A spin glass with local fields on the triangular lattice, repeating every 16 sites

The infinite triangular lattice consists of the integer points (x, y), with metric R² = x² + xy + y². Spins σ = ±1 have H = −Σ J σσ′ − Σ η σ, with bonds on the pairs at R² = 1. The couplings have periods (4,0) and (0,4). Counting x from 0 along each row, the rows y = 0 to 3 of a cell are abcd, efgh, ijkl, mnop. Two letters name a bond, which may cross into the next cell. Unless listed, J = 1 and η = 0.

Sample 1: J = −1 on bn, cf, gh, gk, hk, hl, jn, no; η = −1 on c; η = −2 on b, n; η = 2 on f, g.
Sample 2: J = −1 on bn, co, dm, ij, ip, kl, ko; η = 1 on o, p; η = −2 on a, d.
Sample 3: J = −1 on ab, ae, bc, co, dg, el, fj, ij, lo; η = 1 on f, o; η = −2 on e, i; η = 2 on a.
Sample 4: J = −1 on ab, ae, cg, el, gh, hl, jm, kn, lo, lp; η = −1 on o; η = 1 on i, l; η = −2 on k; η = 2 on b, e.

Bound each sample's ground-state energy per cell, E₀, over all configurations of the infinite lattice.

Per cell, E = −S + 2W, where S is the sum of the strengths |J| and |η|, and W is that sum over the broken (positive) terms. A loop with a negative product of J, or a path [a…b] with a negative product of J and its two end fields, must break one of these terms. If such loops and paths are weighted so that those through each term add to at most its strength, their total weight is at most W. Those tried here repeat no letter, paths have at most 6 terms, and loops must close in the infinite lattice.

Sample 1 has S = 57. Its shortest candidates have 3 terms ([bf], [bn], [cg], abn, bcf, cfg, dgh, ehl, ghk, gjk, jkn, jmn, kno), and the best weights give W ≥ 8. Breaking bf, bn, cg, dg, eh, gk, jn, ko in every cell would pay for these, but gives aelh no break. Allowing up to 4, 5 terms (42, 127 candidates) gives 19/2, 11.
The certificate puts weight 1 on bcf, dgh, gjk, kno, [bn], [cg], amjn, ehkl, [bef], aeilh, [fimn]. So E₀ ≥ −57 + 2·11 = −35.
Setting σ = −1 only on h, n breaks ah, an, cf, dh, eh, gk, kn, mn, b, c (a single letter is a field), so W = 11 and E₀ = −35. The shortest loops and paths proved 73% of W. A ground state can break terms with spare strength only at zero density, and here these are ab, ad, bo, cd, co, cp, dm, dp, fg, fj, ij, ip, lo, lp, mp, op, g.

Sample 2 has S = 54. Its shortest candidates have 3 terms ([dp], abn, adm, bco, bno, cop, dmp, fij, hkl, ijm, ilp, imp, kno), and the best weights give W ≥ 8. Breaking ab, co, dm, hk, ij, ip, no, p in every cell would pay for these, but gives aebn no break. Allowing up to 4 terms (39 candidates) gives 9.
The certificate puts weight 1 on adm, cop, hkl, ijm, ilp, kno, [dp], aebn, [abo]. So E₀ ≥ −54 + 2·9 = −36.
Setting σ = −1 on the whole cell breaks bn, co, dm, ij, ip, kl, ko, o, p, so W = 9 and E₀ = −36. The shortest loops and paths proved 89% of W.

Sample 3 has S = 56. Its shortest candidates have 3 terms ([ef], [fi], abn, aeh, bcf, cdg, cop, dgh, ehl, eil, fgj, ijm, klo, lop), and the best weights give W ≥ 10. Breaking ab, bc, co, dg, eh, ei, fg, ij, lo, f in every cell would pay for these, but gives aebn no break. Allowing up to 4 terms (54 candidates) gives 12.
The certificate puts weight 1 on aeh, abn, bcf, cop, dgh, eil, fgj, klo, [fi], ijmp, [ami], [ebo]. So E₀ ≥ −56 + 2·12 = −32.
Setting σ = −1 only on b, e, f, i breaks bn, bo, cf, co, dg, eh, fg, il, im, ip, lo, f, so W = 12 and E₀ = −32. The shortest loops and paths proved 83% of W. Strength is spare on ad, cd, cg, dm, dp, ef, gk, hk, hl, jk, jn, kn, lp, mn, no, a, e.

Sample 4 has S = 57. Its shortest candidates have 3 terms ([bo], [el], [kl], abn, aeh, cdg, cfg, dgh, eil, ghk, hkl, ijm, ilp, jkn, jmn, klo, kno), and the best weights give W ≥ 10. Breaking ab, ae, bo, cg, gh, il, jm, kl, kn, l in every cell would pay for these, but gives [bno] no break. Allowing up to 4 terms (57 candidates) gives 12.
The certificate puts weight 1 on aeh, abn, cfg, dgh, hkl, ilp, [el], fimj, gjnk, [bok], [bco], [ijk]. So E₀ ≥ −57 + 2·12 = −33.
Setting σ = −1 only on l breaks ab, ae, cg, gh, il, jm, kl, kn, k, l, o, so W = 12 and E₀ = −33. The shortest loops and paths proved 83% of W. Strength is spare on ad, am, be, bf, cd, cp, dm, dp, ef, ei, lo, mn, mp, no, op, e.

All this took 0.2 s, with the cell's loops and paths already listed.